An entropy bound for a polygonal well

A particle in the plane has H = −∇² + N² (ħ²/2m = 1), where N = max[3y − x, y − 2x, −x − y, x − y, 2y]. Enclose its lowest energy E₀.

Bounds are rounded outwards (lower ones down, upper ones up). Percentage gaps come from the rounded numbers as printed.

Cut the polygon N ≤ 1 into triangles from the origin. The polygon's sides are
  3y − x = 1 from (1/2, 1/2) to (−2/5, 1/5): area 3/20, |∇N|² = 10
  y − 2x = 1 from (−2/5, 1/5) to (−2/3, −1/3): area 2/15, |∇N|² = 5
  −x − y = 1 from (−2/3, −1/3) to (0, −1): area 1/3, |∇N|² = 2
  x − y = 1 from (0, −1) to (3/2, 1/2): area 3/4, |∇N|² = 2
  2y = 1 from (3/2, 1/2) to (1/2, 1/2): area 1/4, |∇N|² = 4
So its area is A = 3/20 + 2/15 + 1/3 + 3/4 + 1/4 = 97/60, and |∇N|² has the mean μ = (3/2 + 2/3 + 2/3 + 3/2 + 1)/(97/60) = 320/97.

The logarithmic Sobolev inequality and Gibbs's principle give βE₀ ≥ 2 + ln(πβ/Z) for every β > 0, where Z = ∫exp(−βN²) = A/β. The best β makes the right side 2. The logarithmic Sobolev bound is E₀ ≥ 2√(π/A) = 2√(60π/97) = 4√1455·√π/97 > 2.78.

The state exp(−aN²/2) has the energy μa + 1/a. The best width of the trial state gives E₀ ≤ 2√μ = 2√(320/97) = 16√485/97 < 3.64.

So 2.78 ≤ E₀ ≤ 3.64, a gap of 24% of the upper bound. A grid gives about 3.04 (uncertified).